Onsager's lower bound for W⁴⁷⁺

W⁴⁷⁺ (cobalt-like tungsten) has 27 electrons and a fixed nucleus, with H = Σᵢ(−½∇ᵢ² − 74/rᵢ) + W (continuum, nonrelativistic, atomic units), where W sums 1/rᵢⱼ over 351 pairs. Bound its lowest energy E by replacing W with a one-electron potential.

Bounds are rounded outwards (lower ones down, upper ones up). Gaps and percentages come from the printed numbers.

The Hartree–Fock determinant [Ar] 3d⁹ ²D gives E ≤ −13676. Its repulsion, 2258, is a spherical Hartree energy of 2472 less X = 214 for exchange and self-interaction. Dropping W leaves hydrogenic shells with 2, 8 and 17 electrons, so E ≥ −74²(2/2 + 8/8 + 17/18) ≥ −16124.

Smear each electron into a unit cloud ∝ exp(−|x − xᵢ|²/s²). By Newton's theorem two clouds repel by at most 1/rᵢⱼ, and the 27 clouds minus any screening charge σ have positive Coulomb energy, a square that we drop. If σ is a sum of Gaussians with charges q and radii a,

W ≥ Σᵢu(rᵢ) − D,  u(r) = Σq erf(r/√(a² + s²))/r − 1/(√(2π)s),  D = ΣΣqq′/√(π(a² + a′²)).

The electrons are now independent, so E is at least the sum of the 27 lowest levels of −½∇² − 74/r + u, less D. One Gaussian, with q = 25.8, a = 0.12 and s = 0.04, makes u = 25.8 erf(r/√0.016)/r − 1/(0.04√(2π)) and D = 25.8²/(0.12√(2π)) ≤ 2212.94. Sturm counts bound the levels from below, per electron: 1s² −2520.40, 2s² −495.18, 2p⁶ −487.26, 3s² −181.27, 3p⁶ −174.69, 3d⁹ −159.22, so E ≥ −11798.38 − 2212.94 ≥ −14012.

Mean radii run from 0.020 to 0.21, so let each electron take, at each r, the allowed s that makes u largest. Each row refits the parameters (the first four rows start from the later ones), and its gap is measured from −13676.

Gaussians in σ | total charge | allowed widths | E ≥ | gap | gap/X | seconds
1 | 25.8 | 0.04 | −14012 | 336 | 1.57 | 0.8
3 | 26.9 | 0.036 | −13971 | 295 | 1.38 | 0.7
3 | 26.99 | 0.024, 0.059 | −13905 | 229 | 1.07 | 1
3 | 27.1 | 0.019, 0.035, 0.067 | −13890 | 214 | 1.00 | 0.9
1 | 23.7 | all | −13954 | 278 | 1.30 | 0.5
2 | 26.4 | all | −13877 | 201 | 0.939 | 0.7
3 | 26.8 | all | −13873 | 197 | 0.921 | 2

Of the first row's gap, more Gaussians alone remove 12%, free widths alone 17%, and both 41%.

With the single width 0.036, (q, a) = (1.5, 0.039), (5.8, 0.062), (19.6, 0.16) gives D ≤ 2280.36 and, per electron, the lower bounds 1s² −2496.81, 2s² −490.42, 2p⁶ −478.92, 3s² −180.36, 3p⁶ −173.84, 3d⁹ −159.85, so E ≥ −11690.39 − 2280.36 ≥ −13971.

The last row's (q, a) = (1.9, 0.021), (6.9, 0.063), (18, 0.17) gives D ≤ 2351.47 (the unrounded sum of self-energies near 68.6, 301, 760 and cross terms near 223, 225, 773). At a few radii, with one term for each Gaussian and the smeared electron's self-energy last, adding the terms as rounded:

r | best s | u(r) | screened charge 74 − ru
0.01 | 0.014 | 81 + 120 + 119 − 28 = 292 | 71.1
0.02 | 0.016 | 68 + 116 + 118 − 25 = 277 | 68.5
0.05 | 0.025 | 36.8 + 97.0 + 115.0 − 16.0 = 232.8 | 62.4
0.1 | 0.040 | 19.0 + 65.0 + 104.7 − 10.0 = 178.7 | 56.1
0.2 | 0.071 | 9.5 + 34.4 + 78.8 − 5.6 = 117.1 | 50.6
0.5 | 0.21 | 3.80 + 13.78 + 35.68 − 1.90 = 51.36 | 48.3

Its lowest levels, beside those of the bare nucleus:

subshell | electrons | −74²/2n² | level ≥ | running sum
1s | 2 | −2738 | −2461.94 | −4923.88
2s | 2 | −685 | −485.62 | −5895.12
2p | 6 | −685 | −471.45 | −8723.82
3s | 2 | −304 | −176.70 | −9077.22
3p | 6 | −304 | −170.19 | −10098.36
3d | 9 | −304 | −158.07 | −11520.99

So E ≥ −11520.99 − 2351.47 ≥ −13873, and the gap of 197 is 1.4% of the upper bound's size and 8.7% of the repulsion. Deleting each Gaussian in turn, without refitting, costs 65, 329 and 785.

Evaluating each step in the determinant splits the gap (uncertified):

source | first row | last row
smearing | 166.9 | 88.4
square: clouds about their spherical mean | 126.9 | 106.4
square: that mean minus σ | 35.7 | 0.3
the rest: orbital relaxation, mesh and rounding | 6.5 | 1.9

The hole energy, u minus the potential of σ, stands in for exchange. Per electron:

orbital | ⟨r⟩ | s there | exchange | hole energy | ratio
1s | 0.020 | 0.016 | −25.8 | −38.9 | 1.5
2s | 0.086 | 0.036 | −10.4 | −18.1 | 1.7
2p | 0.073 | 0.032 | −10.3 | −20.2 | 2.0
3s | 0.21 | 0.074 | −4.90 | −9.00 | 1.8
3p | 0.20 | 0.071 | −4.74 | −9.54 | 2.0
3d | 0.18 | 0.065 | −4.65 | −10.2 | 2.2

Summed over the determinant's electrons, hole energies overshoot exchange by 26, 75 and 87 in shells n = 1, 2 and 3. The gap is 1.3 times the 3d orbital's binding energy, 155.